Kerr modes with pair creation on an infinite decorated chain of three sites per cell

The a are boson annihilation operators, with no limit on the numbers n = a†a. H is the sum of h over all shifts of the site numbers by multiples of 3. Enclose the ground-state energy per cell, e₀, for
  (a) h = −2a₁†a₁ + 2a₂†a₂ + a₃†a₃ + a₁†²a₁² + 2a₂†²a₂² + a₃†²a₃² − (12a₁ + 2a₂ + 12a₃ + 3a₁a₂ + 3a₁a₃ + 3a₂a₄ + 6a₂a₆ + 4a₃a₄ + h.c.)
  (b) h = −2a₂†a₂ − 8a₃†a₃ + a₁†²a₁² + 3a₂†²a₂² + 2a₃†²a₃² − (12a₁ + 12a₂ + 6a₃ + a₁a₂ + 6a₁a₃ + 2a₂a₄ + 6a₂a₆ + 6a₃a₄ + h.c.)
  (c) h = a₁†²a₁² + 2a₂†²a₂² + a₃†²a₃² − (4a₁ + 4a₂ + 4a₃ + a₁a₂ + 6a₁a₃ + a₂a₄ + a₂a₆ + 4a₃a₄ + h.c.)
  (d) h = −2a₁†a₁ + 6a₂†a₂ − 2a₃†a₃ + 2a₁†²a₁² + 2a₂†²a₂² + a₃†²a₃² − (4a₁ + 3a₂ + 12a₃ + 4a₁a₂ + 4a₁a₃ + 6a₂a₄ + 4a₂a₆ + 4a₃a₄ + h.c.)

Bounds are rounded outwards (lower ones down, upper ones up). Percentages come from the rounded numbers as printed.

(a) With |A|² = A†A, put each term that changes the n's into a square:
  (1/4)|3a₁ − 4a₂†|² = 4 + (9/4)a₁†a₁ + 4a₂†a₂ − (3a₁a₂ + h.c.)
  3|a₁ − a₃†|² = 3 + 3a₁†a₁ + 3a₃†a₃ − (3a₁a₃ + h.c.)
  (1/2)|3a₂ − 2a₄†|² = 2 + (9/2)a₂†a₂ + 2a₄†a₄ − (3a₂a₄ + h.c.)
  |3a₂ − 2a₆†|² = 4 + 9a₂†a₂ + 4a₆†a₆ − (6a₂a₆ + h.c.)
  4|a₃ − a₄†|² = 4 + 4a₃†a₃ + 4a₄†a₄ − (4a₃a₄ + h.c.)
  4|−3 + a₁|² = 36 + 4a₁†a₁ − (12a₁ + h.c.)
  |−2 + a₂|² = 4 + a₂†a₂ − (2a₂ + h.c.)
  4|−3 + a₃|² = 36 + 4a₃†a₃ − (12a₃ + h.c.)
Since a†²a² = n(n − 1), what is left, up to shifts, is −93 and a function of each whole number n:
  n₁(n₁ − 1) − (69/4)n₁ ≥ −333/4, at n₁ = 9
  2n₂(n₂ − 1) − (33/2)n₂ ≥ −85/2, at n₂ = 5
  n₃(n₃ − 1) − 14n₃ ≥ −56, at n₃ = 7
The squares are nonnegative, so adding all this gives e₀ ≥ −1099/4 = −274.75.

For an upper bound, take coherent states with α = (3, 2, 2.8) in every cell, which replace each a and a† by its α. Then ⟨h⟩ = −2·9 + 2·4 + 7.84 + 81 + 2·16 + 61.4656 − 24·3 − 4·2 − 24·2.8 − 6·6 − 6·8.4 − 6·6 − 12·5.6 − 8·8.4 = −231.6944.

Hence −274.75 ≤ e₀ ≤ −231.6944, a gap of 19% of the trial energy's depth below the vacuum (at 0).

(b) Take
  (1/6)|2a₁ − 3a₂†|² = 3/2 + (2/3)a₁†a₁ + (3/2)a₂†a₂ − (a₁a₂ + h.c.)
  6|a₁ − a₃†|² = 6 + 6a₁†a₁ + 6a₃†a₃ − (6a₁a₃ + h.c.)
  (1/3)|3a₂ − 2a₄†|² = 4/3 + 3a₂†a₂ + (4/3)a₄†a₄ − (2a₂a₄ + h.c.)
  |3a₂ − 2a₆†|² = 4 + 9a₂†a₂ + 4a₆†a₆ − (6a₂a₆ + h.c.)
  (3/10)|5a₃ − 4a₄†|² = 24/5 + (15/2)a₃†a₃ + (24/5)a₄†a₄ − (6a₃a₄ + h.c.)
  4|−3 + a₁|² = 36 + 4a₁†a₁ − (12a₁ + h.c.)
  6|−2 + a₂|² = 24 + 6a₂†a₂ − (12a₂ + h.c.)
  2|−3 + a₃|² = 18 + 2a₃†a₃ − (6a₃ + h.c.)
What is left, up to shifts, is −2869/30 and
  n₁(n₁ − 1) − (84/5)n₁ ≥ −396/5, at n₁ = 9
  3n₂(n₂ − 1) − (43/2)n₂ ≥ −50, at n₂ = 4
  2n₃(n₃ − 1) − (55/2)n₃ ≥ −217/2, at n₃ = 7
So e₀ ≥ −1000/3 ≥ −333.3334.

For an upper bound, take coherent states with α = (3, 2, 2.5) in every cell. Then ⟨h⟩ = −2·4 − 8·6.25 + 81 + 3·16 + 2·39.0625 − 24·3 − 24·2 − 12·2.5 − 2·6 − 12·7.5 − 4·6 − 12·5 − 12·7.5 = −276.875.

Hence −333.3334 ≤ e₀ ≤ −276.875, a gap of 20% of the trial energy's depth below the vacuum (at 0).

(c) Take
  (1/6)|2a₁ − 3a₂†|² = 3/2 + (2/3)a₁†a₁ + (3/2)a₂†a₂ − (a₁a₂ + h.c.)
  6|a₁ − a₃†|² = 6 + 6a₁†a₁ + 6a₃†a₃ − (6a₁a₃ + h.c.)
  (1/2)|2a₂ − a₄†|² = 1/2 + 2a₂†a₂ + (1/2)a₄†a₄ − (a₂a₄ + h.c.)
  (1/2)|2a₂ − a₆†|² = 1/2 + 2a₂†a₂ + (1/2)a₆†a₆ − (a₂a₆ + h.c.)
  4|a₃ − a₄†|² = 4 + 4a₃†a₃ + 4a₄†a₄ − (4a₃a₄ + h.c.)
  (4/3)|−3 + a₁|² = 12 + (4/3)a₁†a₁ − (4a₁ + h.c.)
  (2/3)|−3 + 2a₂|² = 6 + (8/3)a₂†a₂ − (4a₂ + h.c.)
  (2/5)|−5 + 2a₃|² = 10 + (8/5)a₃†a₃ − (4a₃ + h.c.)
What is left, up to shifts, is −81/2 and
  n₁(n₁ − 1) − (25/2)n₁ ≥ −91/2, at n₁ = 7
  2n₂(n₂ − 1) − (49/6)n₂ ≥ −25/2, at n₂ = 3
  n₃(n₃ − 1) − (121/10)n₃ ≥ −427/10, at n₃ = 7
So e₀ ≥ −706/5 = −141.2.

For an upper bound, take coherent states with α = (2.5, 1.5, 2.5) in every cell. Then ⟨h⟩ = 39.0625 + 2·5.0625 + 39.0625 − 8·2.5 − 8·1.5 − 8·2.5 − 2·3.75 − 12·6.25 − 2·3.75 − 2·3.75 − 8·6.25 = −111.25.

Hence −141.2 ≤ e₀ ≤ −111.25, a gap of 27% of the trial energy's depth below the vacuum (at 0).

(d) Take
  4|a₁ − a₂†|² = 4 + 4a₁†a₁ + 4a₂†a₂ − (4a₁a₂ + h.c.)
  (1/3)|4a₁ − 3a₃†|² = 3 + (16/3)a₁†a₁ + 3a₃†a₃ − (4a₁a₃ + h.c.)
  (1/2)|4a₂ − 3a₄†|² = 9/2 + 8a₂†a₂ + (9/2)a₄†a₄ − (6a₂a₄ + h.c.)
  (2/3)|3a₂ − 2a₆†|² = 8/3 + 6a₂†a₂ + (8/3)a₆†a₆ − (4a₂a₆ + h.c.)
  4|a₃ − a₄†|² = 4 + 4a₃†a₃ + 4a₄†a₄ − (4a₃a₄ + h.c.)
  (2/5)|−5 + 2a₁|² = 10 + (8/5)a₁†a₁ − (4a₁ + h.c.)
  (3/2)|−2 + a₂|² = 6 + (3/2)a₂†a₂ − (3a₂ + h.c.)
  4|−3 + a₃|² = 36 + 4a₃†a₃ − (12a₃ + h.c.)
What is left, up to shifts, is −421/6 and
  2n₁(n₁ − 1) − (643/30)n₁ ≥ −343/5, at n₁ = 6
  2n₂(n₂ − 1) − (27/2)n₂ ≥ −30, at n₂ = 4
  n₃(n₃ − 1) − (47/3)n₃ ≥ −208/3, at n₃ = 8
So e₀ ≥ −2381/10 = −238.1.

For an upper bound, take coherent states with α = (2.4, 1.8, 2.8) in every cell. Then ⟨h⟩ = −2·5.76 + 6·3.24 − 2·7.84 + 2·33.1776 + 2·10.4976 + 61.4656 − 8·2.4 − 6·1.8 − 24·2.8 − 8·4.32 − 8·6.72 − 12·4.32 − 8·5.04 − 8·6.72 = −190.384.

Hence −238.1 ≤ e₀ ≤ −190.384, a gap of 25% of the trial energy's depth below the vacuum (at 0).